Lower bounds from smaller clusters, for charges (−1, −1, −1, +3, −1) of masses (5, 5, 5, 2, 1)

Five point charges move in continuous three-dimensional space, with H = Σ pᵢ²/2mᵢ + Σᵢ<ⱼ qᵢqⱼ/rᵢⱼ and ħ = 1. Particles 1 to 5 have charges −1, −1, −1, +3, −1 and masses 5, 5, 5, 2, 1. E is the bottom of the spectrum, at zero total momentum. No exclusion principle is imposed, as if identical particles were bosons or all had different internal states. Labels such as 14 name groups of particles. Bound E by splitting H.

Bounds are rounded outwards (lower ones down, upper ones up). Gaps, and percentages of them, come from the printed numbers.

If H is split into pieces, E is at least the sum of their ground energies. An attraction −g/r with kinetic energy νk²/2, where the momentum k is conjugate to the separation, has the ground energy −g²/(2ν). An isolated pair has ν = 1/mᵢ + 1/mⱼ:
attracting pairs | g | ν | energy alone
14, 24, 34 | 3 | 0.7 | −45/7
45 | 3 | 1.5 | −3

Drop the repulsions (12, 13, 15, 23, 25, 35) and divide each particle's kinetic energy equally among its attractions. Rounded down, the pairs get ν₁₄ = ν₂₄ = ν₃₄ = 0.325; ν₄₅ = 1.125, so E ≥ −½[3 × 9/0.325 + 9/1.125] ≥ −45.539. Better, particle 4 gives 0.33 to 14, 0.33 to 24 and 0.34 to 34. Then ν₁₄ = ν₂₄ = 0.365; ν₃₄ = 0.37; ν₄₅ = 1, and E ≥ −½[2 × 9/0.365 + 9/0.37 + 9/1] ≥ −41.320.

At zero total momentum p₁ can be eliminated, and any combination Σcₙpₙ with cⱼ − cᵢ = 1 (and c₁ = 0) is conjugate to the separation of i and j. A semidefinite program picks
k₁₄ = 0.613p₂ + 0.613p₃ + p₄ + 0.576p₅, ν₁₄ = 0.532
k₂₄ = −0.613p₂ + 0.387p₄ − 0.037p₅, ν₂₄ = 0.532
k₃₄ = −0.613p₃ + 0.387p₄ − 0.037p₅, ν₃₄ = 0.532
k₄₅ = −0.082p₄ + 0.918p₅, ν₄₅ = 1.212
To three decimals, Σνk² is 0.4p₂² + 0.4p₃² + 0.7p₄² + 1.199p₅² + 0.4p₂·p₃ + 0.4p₂·p₄ + 0.4p₂·p₅ + 0.4p₃·p₄ + 0.4p₃·p₅ + 0.4p₄·p₅, and twice the kinetic energy is 0.4p₂² + 0.4p₃² + 0.7p₄² + 1.2p₅² + 0.4p₂·p₃ + 0.4p₂·p₄ + 0.4p₂·p₅ + 0.4p₃·p₄ + 0.4p₃·p₅ + 0.4p₄·p₅. Unrounded, the latter minus the former is positive semidefinite. So E ≥ −½[3 × 9/0.532 + 9/1.212] ≥ −29.089.

A triple can also keep part of a repulsion. Each takes a positive part of the kinetic form, which fixes its three ν (rounded here, with their shares of the isolated values; the rest of each is spent in triples that lack that pair). Its energy is at least inf (hφ)/φ for its Hamiltonian h and any φ > 0 (Barta). Here log φ is a polynomial of 255 terms in compactified distances, and Bernstein expansions verify the infimum. With optimized shares:
124 (and likewise 134, 234): potential −1.26/r₁₄ − 1.26/r₂₄ + 1/r₁₂, with ν₁₄ = 0.2656 (38%), ν₂₄ = 0.2656 (38%), ν₁₂ = 0.0716 (18%). Its pair 14 alone would have −2.989, and the triple is above −3.8000.
145 (and likewise 245, 345): potential −0.48/r₁₄ − 1/r₄₅ + 1/r₁₅, with ν₁₄ = 0.1114 (16%), ν₄₅ = 0.4837 (32%), ν₁₅ = 0.1411 (12%). Its pair 14 alone would have −1.034, and the triple is above −1.0449.
So E ≥ −3 × 3.8000 − 3 × 1.0449 ≥ −14.535.

From above, the separately calculated fragments 1234 + 5 give E ≤ −13.720, which 300 correlated Gaussians don't improve. Relative to that energy:
pieces | E ≥ | gap | seconds
pairs, equal shares | −45.539 | 232% | –
pairs, tuned shares | −41.320 | 201% | –
pairs, mixed momenta | −29.089 | 112% | 0.04
triples | −14.535 | 5.9% | 60
Thus −14.535 ≤ E ≤ −13.720, from the row for triples. Triples close 95% of the gap that pairs leave.

The rest is uncertified. The triples' own trial energies add up to −14.468, so up to about 8.2% of their gap comes from bounding them, and the rest from the splitting. With the repulsions dropped, the best triples would give about −28.5. The last column is the loss, relative to |E|, of the best splitting without that triple and its copies.
triple | loss without it
124 (×3) | 78%
145 (×3) | 26%